Seven quantum particles joined as a network of 12 bonds: bounds from springs

Seven distinguishable particles of mass 1 move in the two-dimensional continuum at zero total momentum. They are bonded along 12, 14, 15, 24, 25, 26, 27, 34, 35, 36, 37, 57, and H = Σpᵢ²/2mᵢ + Σ_bonds v(r), with ħ = 1. Bound the ground-state energy E for v = −1/r and v = r⁶.

Bounds are rounded outwards (lower ones down, upper ones up), and the constants in their formulas in the safe direction. Percentages come from the printed numbers.

If the kinetic energy is at least Σap², with each p conjugate to its bond, then E is at least the sum of the lowest levels e(a) of ap² + v. The naive split divides each particle's 1/2m equally among its bonds. Any springs kr²/2 on the bonds give a split that wastes nothing: if their ground state has ⟨r²⟩ = D on a bond, then a = kD²/2 and p = Σₗ⟨rₗ·r⟩pₗ/⟨r²⟩ (optimized Hall–Post). In the tables D, a and e are rounded down in turn, and sums count each bond of a row. For k = 1 the normal modes' z = ω² solve z⁶ − 24z⁵ + 232z⁴ − 1154z³ + 3109z² − 4294z + 2373 = 0, and are 1.86, 2.43, 3.39, 4.45, 5.26, 6.61, so Σω = ΣD ≈ 11.74.
bonds | naive a | D | a
12 | 1/6 + 1/10 = 4/15 | 0.93625 | 0.43828
14 | 1/6 + 1/6 = 1/3 | 1.02108 | 0.52130
15 | 1/6 + 1/8 = 7/24 | 0.98601 | 0.48610
24 | 1/10 + 1/6 = 4/15 | 0.94551 | 0.44699
25 | 1/10 + 1/8 = 9/40 | 0.87801 | 0.38545
26 | 1/10 + 1/4 = 7/20 | 1.06336 | 0.56536
27 | 1/10 + 1/6 = 4/15 | 0.95117 | 0.45236
34 | 1/8 + 1/6 = 7/24 | 1.00538 | 0.50539
35 | 1/8 + 1/8 = 1/4 | 0.93099 | 0.43337
36 | 1/8 + 1/4 = 3/8 | 1.08110 | 0.58438
37 | 1/8 + 1/6 = 7/24 | 0.97861 | 0.47883
57 | 1/8 + 1/6 = 7/24 | 0.96073 | 0.46150

For v = −1/r, scaling gives e(a) = −1/a. The best springs obey k ∝ 1/D^(3/2), solved by iteration (0.06 s) and rounded.
bond | naive e | e at k = 1 | tuned k | D | a | e
12 | −3.750 | −2.282 | 0.86 | 1.0322 | 0.4581 | −2.183
14 | −3.000 | −1.919 | 0.71 | 1.1748 | 0.4899 | −2.042
15 | −3.429 | −2.058 | 0.8 | 1.0868 | 0.4724 | −2.117
24 | −3.750 | −2.238 | 0.82 | 1.0662 | 0.4660 | −2.146
25 | −4.445 | −2.595 | 1 | 0.9350 | 0.4371 | −2.288
26 | −2.858 | −1.769 | 0.57 | 1.3615 | 0.5282 | −1.894
27 | −3.750 | −2.211 | 0.85 | 1.0426 | 0.4619 | −2.165
34 | −3.429 | −1.979 | 0.71 | 1.1733 | 0.4887 | −2.047
35 | −4.000 | −2.308 | 0.86 | 1.0330 | 0.4588 | −2.180
36 | −2.667 | −1.712 | 0.54 | 1.4062 | 0.5338 | −1.874
37 | −3.429 | −2.089 | 0.78 | 1.1050 | 0.4761 | −2.101
57 | −3.429 | −2.167 | 0.85 | 1.0414 | 0.4609 | −2.170
Summing over bonds gives E ≥ −41.936 (naive), −25.327 (k = 1) and −25.207 (tuned k). Parabolas α + 1.5 kr²/2 that touch v lie above it, so envelope theory gives Σα + Σω ≤ −18.903 + 10.292 × √1.5, and E ≤ −6.297. A Gaussian with variances sD has ⟨H⟩ ≤ 2.5728/s − 14.270/√s, so E ≤ −19.787 at s = 0.13. Write it as exp(−ρ²/4s). Any function of this hyperradius ρ sees at most −0.85760∇² − 46.266/ρ in 12 dimensions, the operator that reproduces those terms, so E ≤ −20.627.
Thus −25.207 ≤ E ≤ −20.627. Relative to the best upper bound, the three splits fall short by 103%, 23% and 22%, and the envelope misses by 69%. Tuning the springs closes 3% of the gap left at k = 1.

For v = r⁶, scaling gives e(a) ≥ 2.60938 a^(3/4). The best springs obey k ∝ D², solved by iteration (0.06 s) and rounded.
bond | naive e | e at k = 1 | tuned k | D | a | e
12 | 0.968 | 1.4055 | 0.84 | 1.00499 | 0.42420 | 1.3715
14 | 1.144 | 1.6008 | 0.95 | 1.06854 | 0.54234 | 1.6490
15 | 1.035 | 1.5190 | 0.91 | 1.05007 | 0.50170 | 1.5555
24 | 0.968 | 1.4264 | 0.85 | 1.00968 | 0.43326 | 1.3934
25 | 0.852 | 1.2764 | 0.77 | 0.96030 | 0.35503 | 1.2001
26 | 1.187 | 1.7013 | 0.98 | 1.08840 | 0.58046 | 1.7352
27 | 0.968 | 1.4392 | 0.86 | 1.02194 | 0.44907 | 1.4314
34 | 1.035 | 1.5640 | 0.92 | 1.05513 | 0.51211 | 1.5796
35 | 0.922 | 1.3937 | 0.83 | 1.00144 | 0.41619 | 1.3520
36 | 1.250 | 1.7440 | 1 | 1.09815 | 0.60296 | 1.7854
37 | 1.035 | 1.5020 | 0.89 | 1.03904 | 0.48042 | 1.5057
57 | 1.035 | 1.4610 | 0.88 | 1.03309 | 0.46960 | 1.4802
Summing over bonds gives E ≥ 12.399 (naive), 18.0333 (k = 1) and 18.0390 (tuned k). Parabolas α + 2.69 kr²/2 that touch v lie below it, so envelope theory gives Σα + Σω ≥ −6.061 + 11.092 × √2.69, and E ≥ 12.131. A Gaussian with variances sD has ⟨H⟩ ≤ 2.7731/s + 642.83 s³, so E ≤ 18.988 at s = 0.195. Functions of its hyperradius see at most −0.92437∇² + 0.23915 ρ⁶ in 12 dimensions, so E ≤ 18.668.
Thus 18.0390 ≤ E ≤ 18.668. Relative to the best upper bound, the three splits fall short by 34%, 3.4% and 3.4%, and the envelope misses by 35%. Tuning the springs closes under 1% of the gap left at k = 1.